Anticommutation bounds for the Kitaev–Heisenberg model on a 12-site fragment of the square lattice

With Pauli matrices X, Y, Z on 12 sites, H is the sum of
−2XᵢXⱼ + YᵢYⱼ + ZᵢZⱼ on i–j = 1–2, 3–5, 4–6, 7–9, 8–10
XᵢXⱼ − 2YᵢYⱼ + ZᵢZⱼ on i–j = 2–3, 5–6, 7–8, 9–10, 11–12
XᵢXⱼ + YᵢYⱼ − 2ZᵢZⱼ on i–j = 3–4, 5–7, 6–8, 9–11
Bound its lowest eigenvalue E₀.

Bounds, including those on the stars' eigenvalues, are rounded outwards (lower ones down, upper ones up). Percentages come from the printed bounds.

The 42 terms alone give E₀ ≥ −14×2 − 28×1 = −56. If strings P anticommute in pairs, (Σ cP)² = Σ c². Split H into such groups, and add up their minima:
  −2X₁X₂ + Z₂Z₃ ≥ −√5
  Y₁Y₂ ≥ −1
  Z₁Z₂ + X₂X₃ ≥ −√2
  −2X₃X₅ − 2Y₂Y₃ − 2Z₃Z₄ ≥ −√12
  Y₃Y₅ + Z₅Z₆ + X₅X₇ ≥ −√3
  Z₃Z₅ + X₅X₆ + Y₅Y₇ ≥ −√3
  −2X₄X₆ − 2Y₅Y₆ − 2Z₆Z₈ ≥ −√12
  Y₄Y₆ + X₃X₄ ≥ −√2
  Z₄Z₆ + Y₃Y₄ ≥ −√2
  −2X₇X₉ − 2Y₇Y₈ − 2Z₅Z₇ ≥ −√12
  Y₇Y₉ + Z₉Z₁₀ + X₉X₁₁ ≥ −√3
  Z₇Z₉ + X₉X₁₀ + Y₉Y₁₁ ≥ −√3
  −2X₈X₁₀ − 2Y₉Y₁₀ ≥ −√8
  Y₈Y₁₀ + Z₇Z₈ + X₆X₈ ≥ −√3
  Z₈Z₁₀ + X₇X₈ + Y₆Y₈ ≥ −√3
  X₁₁X₁₂ ≥ −1
  −2Y₁₁Y₁₂ − 2Z₉Z₁₁ ≥ −√8
  Z₁₁Z₁₂ ≥ −1
So E₀ ≥ −√5 − 3×1 − 3×√2 − 3×√12 − 6×√3 − 2×√8 ≥ −35.921.

Halving some terms between two groups does better:
  −2X₁X₂ + Z₂Z₃ ≥ −√5
  Y₁Y₂ + 0.5X₂X₃ ≥ −√1.25
  Z₁Z₂ + 0.5X₂X₃ ≥ −√1.25
  −2X₃X₅ − 2Y₂Y₃ − 2Z₃Z₄ ≥ −√12
  Y₃Y₅ + Z₅Z₆ + X₅X₇ ≥ −√3
  Z₃Z₅ + X₅X₆ + Y₅Y₇ ≥ −√3
  −2X₄X₆ − 2Y₅Y₆ − 2Z₆Z₈ ≥ −√12
  Y₄Y₆ + X₃X₄ ≥ −√2
  Z₄Z₆ + Y₃Y₄ ≥ −√2
  −2X₇X₉ − 2Y₇Y₈ − 2Z₅Z₇ ≥ −√12
  Y₇Y₉ + X₉X₁₀ − Z₉Z₁₁ ≥ −√3
  Z₇Z₉ − Y₉Y₁₀ + X₉X₁₁ ≥ −√3
  −X₈X₁₀ − Y₉Y₁₀ ≥ −√2
  −X₈X₁₀ + Z₉Z₁₀ ≥ −√2
  Y₈Y₁₀ + Z₇Z₈ + X₆X₈ ≥ −√3
  Z₈Z₁₀ + X₇X₈ + Y₆Y₈ ≥ −√3
  X₁₁X₁₂ + 0.5Y₉Y₁₁ ≥ −√1.25
  −2Y₁₁Y₁₂ − Z₉Z₁₁ ≥ −√5
  Z₁₁Z₁₂ + 0.5Y₉Y₁₁ ≥ −√1.25
So E₀ ≥ −2×√5 − 4×√1.25 − 3×√12 − 6×√3 − 4×√2 ≥ −35.386.

Or split H into stars, each with half of each of one site's bonds. Their lowest eigenvalues are at least −1.001 for {1,12}, −1.68 for {2,4,10,11} and −2.225 for {3,5…9}, so E₀ ≥ −22.072.

From above, take a stabilizer state with X₁X₂ = X₃X₅ = X₄X₆ = X₇X₉ = X₈X₁₀ = Y₁₁Y₁₂ = +1 and X₂X₃ = X₅X₆ = X₇X₈ = Z₁₁Z₁₂ = X₅X₇ = −1. Then X₉X₁₀ = X₇X₉·X₈X₁₀·X₇X₈ = −1, X₃X₄ = X₃X₅·X₄X₆·X₅X₆ = −1, X₆X₈ = X₅X₆·X₇X₈·X₅X₇ = −1 and X₁₁X₁₂ = −Y₁₁Y₁₂·Z₁₁Z₁₂ = +1 (frustrated). The other 27 terms average 0, as each anticommutes with one of these (Y₁Y₂ with X₂X₃, Z₁Z₂ with X₂X₃, Y₃Y₅ with X₂X₃, Z₃Z₅ with X₂X₃, Y₄Y₆ with X₅X₆, Z₄Z₆ with X₅X₆, Y₇Y₉ with X₇X₈, Z₇Z₉ with X₇X₈, …). So E₀ ≤ −6×2 − 8×1 + 1 = −19.

A Lanczos vector on 4096 states certifies E₀ ≤ −20.52981. Relative to that upper bound, the groups are 72% off, the stars 7.5% and the stabilizer state 7.5%. A moment bound minimizes ⟨H⟩ requiring only ⟨O†O⟩ ≥ 0, for O in the span of 1 and:
  the 36 single Paulis (198 moments after symmetry): E₀ ≥ −53.173, 159% off
  the 42 terms, knowing only which anticommute (Lovász): E₀ ≥ −35.133, 71% off
  the terms, with their true products (702 moments, 0.3 s): E₀ ≥ −21.790, 6.1% off
  + all strings on a site or bond (1584 moments, 2 s): E₀ ≥ −20.982, 2.2% off

Uncertified means of each type of term:
term | Lovász | last relaxation | a ground state
XX on 1–2, 3–5, 4–6, … | 0.677 | 0.774 | 0.829
YY on 1–2, 3–5, 4–6, … | −0.677 | −0.245 | −0.204
ZZ on 1–2, 3–5, 4–6, … | −0.677 | 0.070 | 0.080
XX on 2–3, 5–6, 7–8, … | −0.626 | −0.484 | −0.542
YY on 2–3, 5–6, 7–8, … | 0.626 | 0.518 | 0.452
ZZ on 2–3, 5–6, 7–8, … | −0.626 | 0.049 | 0.031
XX on 3–4, 5–7, 6–8, … | −0.568 | −0.526 | −0.630
YY on 3–4, 5–7, 6–8, … | −0.568 | −0.061 | −0.043
ZZ on 3–4, 5–7, 6–8, … | 0.568 | 0.332 | 0.231